Weighted cluster bounds for the Kondo lattice model on the dimerized chain at n = 1

Spin-½ electrons move on an infinite one-dimensional lattice with sites A and B in each cell. Each site i also has a localized spin ½, labelled i′. Each cell's bonds, with the far end's cell offset in brackets, are of two types:
  α (strong): A–B, with t = 1
  β (weak): B–A(1), with t = 0.8
Each site has two bonds.

  H = −Σ_bonds t T_ij + Σ_sites J_K S_i·S_i′,

with T_ij = Σ_σ (c†_iσ c_jσ + h.c.) and S_i the spin at i. Here J_K = 1.5. There is n = 1 electron per site, and e is the ground-state energy per site. How well do clusters of 2 to 5 sites, and stars, bound e from below?

Bounds are rounded outwards (lower ones down, upper ones up), and levels are rounded down unless marked “about”. Gaps and percentages come from the printed numbers.

Single bonds. Sharing each site's terms equally among its bonds writes H as a sum of two-site operators h.
  α, 1 per cell: h = −T_12 + 0.75(S_1·S_1′ + S_2·S_2′). With N = 0 to 4 electrons the lowest levels are 0, −0.1875 − 0.125√97 ≥ −1.4187, −2.1557, −0.1875 − 0.125√97 ≥ −1.4187 and 0.
  β, 1 per cell: h = −0.8 T_12 + 0.75(S_1·S_1′ + S_2·S_2′). The levels are 0, −0.1875 − 0.025√1729 ≥ −1.2271, −1.8111, −0.1875 − 0.025√1729 ≥ −1.2271 and 0.
The minima add, so e ≥ [−2.1557 − 1.8111]/2 = −1.9834.

Stars. Give each site its own terms and half of each of its bonds. Its neighbours then enter through a single orbital 2, with hopping ½√(Σt²).
  Σt² = 1² + 0.8², so h = −√0.41 T_12 + 1.5 S_1·S_1′, with lowest levels 0, −1.4148, −1.5653, −1.4148 and 0 for N = 0 to 4.
So e ≥ 2 × (−1.5653)/2 = −1.5653.

Upper bounds come from trial states. Uncorrelated sites, filled at random so as to minimize just the on-site terms, have energy −1.125. A Fermi sea among frozen local spins (hardly any net spin) gives e ≤ −1.2451. Matrix-product states of bond dimension 16 and 40 give e ≤ −1.5119 and −1.5128. A gap is the distance from a lower bound to −1.5128, relative to the energy −1.125 + 1.5128 = 0.3878 gained over the uncorrelated sites.

Anderson's clusters. Averaging a ground state over the lattice's symmetries keeps its energy and gives equivalent terms equal means. All sites are equivalent. So if a cluster operator h has the same total coefficient, for each type of term, as one cell of H, then 2e = ⟨h⟩, which is at least the lowest level λ of h over all sectors of particle number and Sᶻ. Particle–hole symmetry makes a chemical potential unnecessary. A cluster's means refer to the lowest state of h, or to a mixture if there are several. The table gives the lower bound on e when each total is shared equally, and when the shares are optimized. Sites are named by position, so B1 is site B of cell 1.
row | sites | bonds | largest sector | equal weights | optimized | gap | seconds
(a) | A0 B0 A1 | 1α 1β | 56 | −1.7119 | −1.5640 | 13% | <0.1
(b) | A0 B0 A1 B1 | 2α 1β | 346 | −1.6548 | −1.5479 | 9.1% | 0.2
(c) | A0 B0 A1 B1 A2 | 2α 2β | 2252 | −1.6144 | −1.5262 | 3.5% | 3
Optimized, (a) with 3 sites beats every equal-weight row.

Number the sites as listed, from 1. Row (a) has bonds α 12, β 23. Its optimized weights round to
  h = −T_12 − 0.8 T_23 + 0.09 S_1·S_1′ + 2.91 S_2·S_2′.
With 0, 1, 2, … electrons the lowest levels are about 0.00, −2.77, −3.118, −3.128, −3.118, −2.77, 0.00. The proved minimum gives e ≥ −3.1280/2 = −1.5640.

Row (b) has bonds α 12 34, β 23. In its certificate, h is the sum over rows of the coefficient times the average of the operators.
operators | equal share | mean at equal shares (uncertified) | optimized coefficient, rounded
S_i·S_i′, total 3:
  S_1·S_1′, S_4·S_4′ | 1/2 | −0.62 | 0.12
  S_2·S_2′, S_3·S_3′ | 1/2 | −0.31 | 2.88
The terms that leave no choice add −(T_12 + T_34)/2 − 0.8 T_23.
The levels are about 0.00, −1.82, −2.86, −2.99, −3.096, −2.99, −2.86, −1.82, 0.00. The proved minimum gives e ≥ −3.0958/2 = −1.5479. Equal weights let ⟨S_2·S_2′⟩ exceed ⟨S_1·S_1′⟩ by 0.31, and the optimum brings both to about −0.43.

Reweighting (b) gains 0.1069, or 75% of its gap at equal weights.

The gap 0.0351 of (b) splits among the terms of H by the difference of their uncertified means:
term | coefficient per site | mean in the bound | in the best trial state | part of the gap
T_ij on α bonds | −0.5 | 1.115 | 0.990 | 0.063
T_ij on β bonds | −0.4 | 0.848 | 0.678 | 0.068
S_i·S_i′ | 1.5 | −0.434 | −0.498 | −0.096

Result: −1.5262 ≤ e ≤ −1.5128, a gap of 3.5%. The lower bound comes from row (c), by a separate certificate that is not shown. The best mean-field energy found, −1.2451, is too high by 0.2677 to 0.2811.